Effective mass along ∇z from the ground state's density, in a body-centred tetragonal lattice with space group I4/m

In the infinite continuum, H = −∇² + (∇²√ρ)/√ρ has ground state √ρ, where

ρ = 1 + 0.3 C₁ + 0.15 C₂
C₁ = cos x cos z + cos y cos z
C₂ = cos(2x + y) cos z + cos(x − 2y) cos z

The coordinates are the phases of the reciprocal basis vectors, in which ∇² = ∂x² + ∂y² + 0.75∂z². For small k along ∇z the lowest band is φ|k|². Bound φ = m/m*, which is also a mean-field condensate's superfluid fraction at this density.

Bounds are rounded outwards (lower ones down, upper ones up). Percentages come from the printed numbers.

For periodic u, the state √ρ exp(iκ(z + u)) has energy κ²J, where J = ⟨ρ|∇(z + u)|²⟩ is a mean over the cell. The best u is exact to order κ², so φ = min J/0.75. Term by term, 0.1 ≤ ρ ≤ 1.9, so φ ≥ 0.1. By Cauchy–Schwarz, any conserved current also gives a lower bound. A uniform one gives φ ≥ 1/⟨1/ρ⟩ ≥ 0.91, and straight streamlines (Leggett) the mean of each line's harmonic mean, φ ≥ 0.93. At fixed z, ρ averages to 1, so no u(z) improves on φ ≤ 1.

Any u has a residual r = ∇·ρ∇(z + u), and correcting it would lower J by exactly ⟨r (−∇·ρ∇)⁻¹ r⟩. Replacing ρ there by its extremes puts the minimum between J − R/0.1 and J − R/1.9, where R = ⟨r (−∇²)⁻¹ r⟩. These nine waves are needed, with −∇²f = tf:

wave | t | mean square
f₁ = cos x sin z + cos y sin z | 1.75 | 1/2
f₂ = cos(2x + y) sin z + cos(x − 2y) sin z | 5.75 | 1/2
f₃ = sin 2z | 3 | 1/2
f₄ = cos x cos y sin 2z | 5 | 1/8
f₅ = cos 2x sin 2z + cos 2y sin 2z | 7 | 1/2
f₆ = cos 2x cos 2y sin 2z | 11 | 1/8
f₇ = cos(3x + y) sin 2z + cos(x − 3y) sin 2z | 13 | 1/2
f₈ = cos(3x − y) sin 2z + cos(x + 3y) sin 2z | 13 | 1/2
f₉ = cos(4x + 2y) sin 2z + cos(2x − 4y) sin 2z | 23 | 1/2

∇z·∇C₁ = −0.75 f₁ and ∇z·∇C₂ = −0.75 f₂. So u = 0 has r = −0.225 f₁ − 0.1125 f₂ and R = 0.225²×(1/2)/1.75 + 0.1125²×(1/2)/5.75 ≈ 0.01556, giving 0.792 ≤ φ ≤ 0.990, which gains nothing from below. Next vary u in f₁ and f₂.

−∇·(C₁∇f₁) = (3/4) f₃ + (5/2) f₄ + (7/8) f₅
−∇·(C₂∇f₁) = (1/4) f₄ + (3/8) f₅ + (7/4) f₆ + (9/8) f₇
−∇·(C₁∇f₂) = (9/4) f₄ + (11/8) f₅ + (15/4) f₆ + (17/8) f₇
−∇·(C₂∇f₂) = (3/4) f₃ + (13/4) f₈ + (23/8) f₉

With coefficients c₁ and c₂, J = 0.75 + 0.225 c₁ + 0.1125 c₂ + 0.875 c₁² + 2.875 c₂². Near its minimum, u = −0.13 f₁ − 0.02 f₂ has J ≈ 0.73444 and
r = 0.0025 f₁ + 0.0025 f₂ + 0.0315 f₃ + 0.115875 f₄ + 0.0496875 f₅ + 0.056625 f₆ + 0.0346875 f₇ + 0.00975 f₈ + 0.008625 f₉.
Then R ≈ 0.000768 (its largest parts being 44% from f₄, 23% from f₅ and 22% from f₃), so 0.9690 ≤ φ ≤ 0.9788. The best u has the symmetry of ∇z·∇ρ, and all such waves up to a cutoff give:

symmetrized waves in u | J/0.75 ≤ | φ ≥ | φ ≤ | width/(1 − φ) | time
5 with t ≤ 5.75 | 0.9786 | 0.9744 | 0.9784 | 18% | 1 ms
11 with t ≤ 11.75 | 0.9782 | 0.9769 | 0.9781 | 5.4% | 0.8 ms
25 with t ≤ 19.75 | 0.97802 | 0.97781 | 0.97801 | 0.91% | 0.9 ms
57 with t ≤ 35 | 0.977986 | 0.977955 | 0.977984 | 0.13% | 6 ms
129 with t ≤ 59.75 | 0.9779799 | 0.9779763 | 0.9779797 | 0.015% | 2 ms
284 with t ≤ 100 | 0.97797911 | 0.97797879 | 0.97797909 | 0.0014% | 14 ms

So 1.02251674 ≤ m*/m ≤ 1.02251707. Second order in ρ − 1 gives 1 − 0.01556/0.75, which is provably too high, by about 5.8% of 1 − φ. Along ∇x, φ lies in [0.9805, 0.9806], so that direction is lighter.

Changing the modulation gives:

ρ | second order | certified φ
1 + 0.15 C₁ + 0.075 C₂ | 0.9948 | [0.9947, 0.9948]
1 + 0.15 C₂ | 0.9985 | [0.9985, 0.9986]
1 + 0.3 C₁ | 0.9807 | [0.9800, 0.9801]